Intermediate Hamiltonians for a spiked oscillator

In the continuum in three dimensions, H = −∇² + V(r) (ħ = 1, mass ½), with V(r) = r² + 0.1/r³. Bound the lowest level E with ℓ = 2 and with ℓ = 3, by splitting off a solvable harmonic Hamiltonian H₀ and projecting the rest on N functions. Errors, in brackets, are relative to the kinetic energy.

Bounds are rounded outwards (lower ones down, upper ones up). Errors come from the printed numbers.

Write H = H₀ + W with W > 0. By Cauchy–Schwarz, W ≥ Σ|i⟩(B⁻¹)ᵢⱼ⟨j| for any N functions, where Bᵢⱼ = ⟨i|1/W|j⟩. Bazley takes H₀'s lowest eigenstates, so the levels are bounded below by those of an N×N matrix, but capped at the first level of H₀ that is left out. Ritz's upper bound uses ⟨i|W|j⟩ in place of B⁻¹. Integrals and eigenvalues are enclosed in interval arithmetic, and errors are measured from the middle of a validated node count's interval. The tables give that matrix's lowest eigenvalue, the cap, and the resulting bounds.

For ℓ = 2, 7.0298162 < E < 7.0298163, with a kinetic energy near 3.48, and the next level is between 11.036082 and 11.036083, with a kinetic energy near 5.47. The base potential r² leaves W = 0.1/r³. H₀'s levels begin 7, 11 and 15, and its first two reduced radial functions are r³e^(−r²/2) and (1 − 2r²/7)r³e^(−r²/2). In the first, ⟨1/W⟩ = 128/√π ≈ 72.2163, whose inverse 0.0138473 replaces ⟨W⟩ = 4/(75√π) ≈ 0.0300901. For N = 2, with normalized functions, B ≈ [[72.21627, −57.90183], [−57.90183, 149.5908]] and B⁻¹ ≈ [[0.0200786, 0.00777178], [0.00777178, 0.00969311]].
N | matrix's lowest | cap | lower | Ritz | lower, next level
1 | 7.0138 | 11 | 7.013 (0.48%) | 7.03010 (0.0082%) | 11.000 (0.66%)
2 | 7.02006 | 15 | 7.0200 (0.28%) | 7.02995 (0.0038%) | 11.009 (0.50%)
3 | 7.02328 | 19 | 7.0232 (0.19%) | 7.029896 (0.0023%) | 11.016 (0.37%)
4 | 7.02515 | 23 | 7.0251 (0.14%) | 7.029872 (0.0016%) | 11.021 (0.28%)
6 | 7.02710 | 31 | 7.0271 (0.078%) | 7.029849 (0.00094%) | 11.0274 (0.16%)

Lowering the base to r² − 6 makes W more nearly constant, but lowers the caps. In its lowest state, ⟨1/W⟩ ≈ 0.1658477, whose inverse 6.02963 replaces ⟨W⟩ = 6 + 4/(75√π) ≈ 6.0300901. For N = 2, with normalized functions, B ≈ [[0.16584766, −0.00064498554], [−0.00064498554, 0.16569223]] and B⁻¹ ≈ [[6.029721, 0.02347173], [0.02347173, 6.035377]].
N | matrix's lowest | cap | lower | Ritz | lower, next level
1 | 7.029630 | 5 | 5.00 (58%) | 7.03010 (0.0082%) | 5.00 (110%)
2 | 7.029583 | 9 | 7.02958 (0.0068%) | 7.02995 (0.0038%) | 9.00 (37%)
3 | 7.029598 | 13 | 7.02959 (0.0065%) | 7.029896 (0.0023%) | 11.03542 (0.012%)
4 | 7.0296199 | 17 | 7.02961 (0.0059%) | 7.029872 (0.0016%) | 11.03546 (0.011%)
6 | 7.029658 | 25 | 7.02965 (0.0048%) | 7.029849 (0.00094%) | 11.03556 (0.0096%)
The cap sets the lower bound on E at N = 1.
The lowered base gives the better lower bound on E at N = 2, 3, 4 and 6.

For ℓ = 3, 9.01713656 < E < 9.01713658, with a kinetic energy near 4.49, and the next level is between 13.019971 and 13.019972, with a kinetic energy near 6.49. With the base r², H₀'s levels begin 9, 13 and 17, and its first two reduced radial functions are r⁴e^(−r²/2) and (1 − 2r²/9)r⁴e^(−r²/2). In the first, ⟨1/W⟩ = 1280/(7√π) ≈ 103.1661, whose inverse 0.00969311 replaces ⟨W⟩ = 16/(525√π) ≈ 0.0171943. For N = 2, with normalized functions, B ≈ [[103.1661, −72.94945], [−72.94945, 189.1378]] and B⁻¹ ≈ [[0.0133280, 0.00514055], [0.00514055, 0.00726983]].
N | matrix's lowest | cap | lower | Ritz | lower, next level
1 | 9.00969 | 13 | 9.0096 (0.17%) | 9.017195 (0.0013%) | 13.000 (0.31%)
2 | 9.01332 | 17 | 9.0133 (0.085%) | 9.017158 (0.00048%) | 13.007 (0.20%)
3 | 9.01493 | 21 | 9.0149 (0.050%) | 9.017148 (0.00025%) | 13.0119 (0.12%)
4 | 9.01575 | 25 | 9.0157 (0.032%) | 9.0171428 (0.00014%) | 13.0146 (0.083%)
6 | 9.016489 | 33 | 9.01648 (0.015%) | 9.0171394 (0.000063%) | 13.0173 (0.041%)

Lowering the base to r² − 6 makes W more nearly constant, but lowers the caps. In its lowest state, ⟨1/W⟩ ≈ 0.166192422, whose inverse 6.0171215 replaces ⟨W⟩ = 6 + 16/(525√π) ≈ 6.0171943. For N = 2, with normalized functions, B ≈ [[0.166192422, −0.000333032868], [−0.000333032868, 0.166117097]] and B⁻¹ ≈ [[6.0171457, 0.012063221], [0.012063221, 6.0198741]].
N | matrix's lowest | cap | lower | Ritz | lower, next level
1 | 9.0171215 | 7 | 7.00 (45%) | 9.017195 (0.0013%) | 7.00 (93%)
2 | 9.0171093 | 11 | 9.017109 (0.00061%) | 9.017158 (0.00048%) | 11.00 (31%)
3 | 9.0171127 | 15 | 9.017112 (0.00055%) | 9.017148 (0.00025%) | 13.019887 (0.0013%)
4 | 9.0171168 | 19 | 9.017116 (0.00046%) | 9.0171428 (0.00014%) | 13.019894 (0.0012%)
6 | 9.01712299 | 27 | 9.017122 (0.00032%) | 9.0171394 (0.000063%) | 13.019915 (0.00087%)
The cap sets the lower bound on E at N = 1.
The lowered base gives the better lower bound on E at N = 2, 3, 4 and 6.